Certifying the spin gap of a C₁₂H₁₂ non-Kekulé diradical with one heptagon in the Hubbard model

The molecule is C₁₂H₁₂, with the SMILES [CH2]C(=C)C1=CC(=C)C=CC=C1[CH2]. Its 12 carbons, numbered in that order, have one π orbital each, and the 12 bonds are 1–2–3, 4–5–6–7, 8–9–10–11–12, 2–4, 4–11 and 6–8. The Hamiltonian is H = −t Σ hᵢⱼ + U Σ nᵢ↑nᵢ↓, where hᵢⱼ = Σσ (c†ᵢσ cⱼσ + h.c.) hops along a bond. Here t = 1 and U = 2, so energies are in units of t.

For 12 π electrons in this finite lattice model, E(S) is the lowest energy with total spin S. Which spin lies lowest, and by how much?

Bounds are rounded outwards (lower ones down, upper ones up). Gaps and ratios come from the rounded numbers.

The Hückel levels are −2.287, −1.754, −1.543, −1.091, −0.390, 0 (twice), 0.538, 0.883, 1.478, 1.949 and 2.218, so 12 free electrons leave an open shell, with two in the two orbitals at 0. That level is spanned by |1⟩ − |3⟩ and |7⟩ − |8⟩ + |10⟩ − |12⟩, which share no atom. The odd ring on atoms 4, 5, 6, 8, 9, 10 and 11 puts the graph outside Lieb's theorem. The table has the first four of the seven possible spins.

S | multiplets | free electrons | E(S) ≤ (Lanczos vector)
0 | 226,512 | −14.13 | −9.4453
1 | 382,239 | −14.13 | −9.4397
2 | 196,625 | −13.20 | −8.9164
3 | 44,044 | −11.23 | −7.5702

The trial states suggest Δ = E(1) − E(0) ≈ 0.0056, but a positive lower bound on Δ needs a lower bound on E(1) above −9.4453. We minimize ⟨H⟩ over moments for which ⟨A†B⟩ is a positive semidefinite matrix, and verify the dual solution in interval arithmetic. The sector enters as ⟨A†Z⟩ = 0 for Z = Σnᵢ − 12 and the total Sᶻ − S and S⁺, which annihilate a multiplet's top state. Moments are averaged over the symmetry (1↔3). Rung 0 draws A and B from 1, cᵢσ, nᵢ, nᵢ↑nᵢ↓, cᵢ↑cᵢ↓ and the spins Sᵢ, and each later rung adds a family, all together with adjoints, spin-rotated images and i ↔ j.

rung | added | moments | seconds | E(0) ≥ | E(1) ≥ | Δ ≥ | Δ ≤
0 | – | 413 and 758 | 0.7 | −14.1174 | −14.1171 | −4.6718 | 4.6777
1 | nᵢ↓cᵢ↑ on the 12 atoms | 580 and 1092 | 1.1 | −10.2131 | −10.0152 | −0.5699 | 0.7734
2 | Sᶻᵢcⱼ↑ + S⁻ᵢcⱼ↓ on the 12 bonds | 1189 and 2353 | 7.2 | −9.7803 | −9.6892 | −0.2439 | 0.3406
3 | nᵢcⱼ↑ on the 12 bonds | 2140 and 4284 | 42 | −9.7565 | −9.6687 | −0.2234 | 0.3168

No rung proves Δ > 0: the last leaves 0.2290 between the bounds on E(1), which is 41 times the expected gap. The differences of each rung's two lower bounds, 0.1979, 0.0911 and 0.0878 from rung 1 on, are only estimates. At rung 1, a rotation-invariant mixture with only ⟨S²⟩ ≥ 2 has 580 moments and gives E(1) ≥ −10.2131, a loss of 0.1979. Keeping Sᶻ = 1 but dropping the condition on S⁺ gives −10.0152, with no loss at these digits.

Some uncertified moments at rung 3, beside the symmetry-averaged trial states', are:

moment | S = 0, optimum | S = 0, trial | S = 1, optimum | S = 1, trial
⟨Sᶻ₁⟩ | 0.000 | 0.000 | 0.274 | 0.287
⟨Sᶻ₂⟩ | 0.000 | 0.000 | −0.054 | −0.064
⟨Sᶻ₄⟩ | 0.000 | 0.000 | 0.029 | 0.016
⟨Sᶻ₅⟩ | 0.000 | 0.000 | 0.010 | −0.034
⟨Sᶻ₆⟩ | 0.000 | 0.000 | −0.016 | −0.033
⟨Sᶻ₇⟩ | 0.000 | 0.000 | 0.137 | 0.133
⟨Sᶻ₈⟩ | 0.000 | 0.000 | 0.125 | 0.173
⟨Sᶻ₉⟩ | 0.000 | 0.000 | −0.025 | −0.061
⟨h₁₂⟩ | 1.172 | 1.199 | 1.178 | 1.203
⟨h₂₄⟩ | 0.805 | 0.736 | 0.797 | 0.727
⟨h₄₅⟩ | 1.347 | 1.433 | 1.306 | 1.430
⟨h₄,₁₁⟩ | 0.787 | 0.718 | 0.804 | 0.736
⟨h₅₆⟩ | 0.896 | 0.829 | 0.912 | 0.811
⟨h₆₇⟩ | 1.291 | 1.345 | 1.272 | 1.375
⟨h₆₈⟩ | 0.961 | 0.940 | 0.957 | 0.919
⟨h₈₉⟩ | 1.226 | 1.217 | 1.230 | 1.241
electrons per orbital at −0.390 | 1.772 | 1.822 | 1.698 | 1.820
electrons per orbital at 0.000 | 1.005 | 1.000 | 1.004 | 1.000
electrons per orbital at 0.538 | 0.183 | 0.148 | 0.257 | 0.152
electrons per orbital at 0.883 | 0.125 | 0.120 | 0.135 | 0.118

For other values of U the first rungs give these lower bounds on Δ.

U | E(0) ≤ | E(1) ≤ | difference | rung 1 | rung 2
1 | −11.552 | −11.549 | 0.003 | −0.206 | −0.095
4 | −6.500 | −6.498 | 0.002 | −1.053 | −0.444
8 | −3.725 | −3.727 | −0.002 | −1.101 | −0.428
16 | −1.941 | −1.942 | −0.001 | −0.736 | −0.252